How many s, p, d and f electrons does I¹¹⁺ have?

I¹¹⁺ (molybdenum-like iodine) has 42 electrons and a fixed nucleus, with H = Σᵢ(−½∇ᵢ² − 53/rᵢ) + W (continuum, nonrelativistic, atomic units), where W sums 1/rᵢⱼ over 861 pairs. Let n count the electrons with orbital angular momentum l. Bound ⟨n⟩ in an exact ground state, of energy E.

Bounds are rounded outwards (lower ones down, upper ones up). The gap and percentages come from the printed numbers.

The Hartree–Fock determinant [Kr] 4d⁶ ⁵D gives E ≤ −6879. So for any number t, a lower bound L on H + tn gives, in the ground state, t⟨n⟩ ≥ L − E ≥ L + 6879. Smearing the 42 electrons to Gaussians of width s lowers their repulsion, and their difference from a screening charge (charges q shaped like exp(−r²/a²)) has a positive Coulomb energy. Dropping that square gives Onsager's inequality W ≥ Σᵢu(rᵢ) − D, with u(r) = maxₛ[Σq erf(r/√(a² + s²))/r − 1/(√(2π)s)] and D = ΣΣqq′/√(π(a² + a′²)). That leaves independent electrons, whose lowest levels we add up. At t = 0, (q, a) = (1.7, 0.028), (6.2, 0.083), (16.9, 0.23), (17, 0.65) gives D ≤ 2359.74 (the unrounded sum of self-energies near 41.2, 185, 495, 177 and cross terms near 136, 140, 50.1, 484, 181, 470). At a few radii, with one term for each Gaussian and the smeared electron's self-energy last, adding the terms as rounded:

r | best s | u(r) | screened charge 53 − ru
0.02 | 0.021 | 49 + 80 + 82 + 29 − 19 = 221 | 48.6
0.05 | 0.030 | 31.1 + 71.5 + 81.0 + 29.4 − 13.3 = 199.7 | 43.0
0.1 | 0.045 | 16.9 + 53.7 + 76.7 + 29.2 − 8.9 = 167.6 | 36.2
0.2 | 0.075 | 8.5 + 30.6 + 64.0 + 28.4 − 5.3 = 126.2 | 27.8
0.5 | 0.17 | 3.40 + 12.40 + 33.35 + 24.05 − 2.35 = 70.85 | 17.6
1 | 0.36 | 1.70 + 6.20 + 16.88 + 16.03 − 1.11 = 39.70 | 13.3
2 | 0.84 | 0.85 + 3.10 + 8.44 + 8.43 − 0.47 = 20.35 | 12.3

Lower bounds on the filled levels of −½∇² − 53/r + u are 1s² −1188.75, 2s² −189.39, 2p⁶ −179.68, 3s² −45.81, 3p⁶ −41.54, 3d¹⁰ −33.36, 4s² −14.58, 4p⁶ −12.97, 4d⁶ −10.09, so E ≥ −4676.34 − 2359.74 ≥ −7037. That gap, 158 or 2.3% of the upper bound's size, gets divided by t, so t can't be small, while a large t distorts the atom.

The term tn shifts every level of one l by t, so t > 0 bounds the count from below and t < 0 from above. Each time the screening is refitted and the levels are refilled. An l that the determinant leaves empty is only lowered. The table has the best t of a round series, and, if that gives information, a smaller and a larger one.

l | t | L | count
s | 100 | −6555 | ≥ 3.2
s | 200 | −6179 | ≥ 3.5
s | 500 | −5579 | ≥ 2.6
s | −20 | −7295 | ≤ 20.8
s | −50 | −7904 | ≤ 20.5
s | −100 | −9410 | ≤ 25.4
p | 20 | −6773 | ≥ 5.3
p | 50 | −6491 | ≥ 7.7
p | 100 | −6191 | ≥ 6.8
p | −20 | −7503 | ≤ 31.2
p | −50 | −8345 | ≤ 29.4
p | −100 | −10197 | ≤ 33.2
d | 15 | −6866 | ≥ 0.8
d | 30 | −6722 | ≥ 5.2
d | 70 | −6699 | ≥ 2.5
d | −20 | −7468 | ≤ 29.5
d | −50 | −8237 | ≤ 27.2
d | −100 | −9829 | ≤ 29.5
f | −15 | −7172 | ≤ 19.6
f | −30 | −7382 | ≤ 16.8
f | −70 | −8369 | ≤ 21.3

With the s levels lowered by 50, (q, a) = (2.3, 0.032), (7.9, 0.1), (17.4, 0.29), (12.1, 2.6) gives D ≤ 1753.92 and, per electron, the lower bounds 1s² −1259.39, 2s² −259.65, 2p⁶ −200.11, 3s² −112.82, 4s² −76.68, 5s² −63.72, 3p⁶ −58.75, 6s² −57.77, 7s² −54.75, 8s² −53.15, 9s² −52.24, 10s² −51.69, 11s² −51.32, 3d⁸ −51.22, so H + tn ≥ −6149.28 − 1753.92 ≥ −7904. Compared with t = 0, the filling has 2 more in 5s, 2 more in 6s, 2 more in 7s, 2 more in 8s, 2 more in 9s, 2 more in 10s and 2 more in 11s, with 2 fewer in 3d, 6 fewer in 4p and 6 fewer in 4d. Hence the s count is ≤ (−7904 + 6879)/(−50) ≤ 20.5.

With the d levels raised by 30, (q, a) = (2, 0.03), (6.4, 0.087), (14.4, 0.24), (19.1, 0.65) gives D ≤ 2232.75 and, per electron, the lower bounds 1s² −1194.59, 2s² −195.28, 2p⁶ −185.72, 3s² −48.86, 3p⁶ −44.74, 4s² −15.34, 4p⁶ −13.71, 4f¹⁴ −7.22, 3d² −7.10, so H + tn ≥ −4488.44 − 2232.75 ≥ −6722. Compared with t = 0, the filling has 14 more in 4f, with 8 fewer in 3d and 6 fewer in 4d. Hence the d count is ≥ (−6722 + 6879)/30 ≥ 5.2.

With the f levels lowered by 30, (q, a) = (1.8, 0.029), (6.8, 0.088), (18.7, 0.26), (14.5, 0.73) gives D ≤ 2309.10 and, per electron, the lower bounds 1s² −1192.17, 2s² −191.65, 2p⁶ −182.13, 3s² −46.73, 3p⁶ −42.52, 4f¹⁴ −37.04, 3d¹⁰ −34.49, so H + tn ≥ −5072.46 − 2309.10 ≥ −7382. Compared with t = 0, the filling has 14 more in 4f, with 2 fewer in 4s, 6 fewer in 4p and 6 fewer in 4d. Hence the f count is ≤ (−7382 + 6879)/(−30) ≤ 16.8.

Taking the best rows, and that each count lies between 0 and 42:

l | determinant | certified
s | 2 + 2 + 2 + 2 | 3.5 to 20.5
p | 6 + 6 + 6 | 7.7 to 29.4
d | 10 + 6 | 5.2 to 27.2
f | 0 | 0.0 to 16.8

The lower bounds account for 16.4 of the 42 electrons, or 39%. The table shows a positive mean count for s, p and d, and leaves that open for f.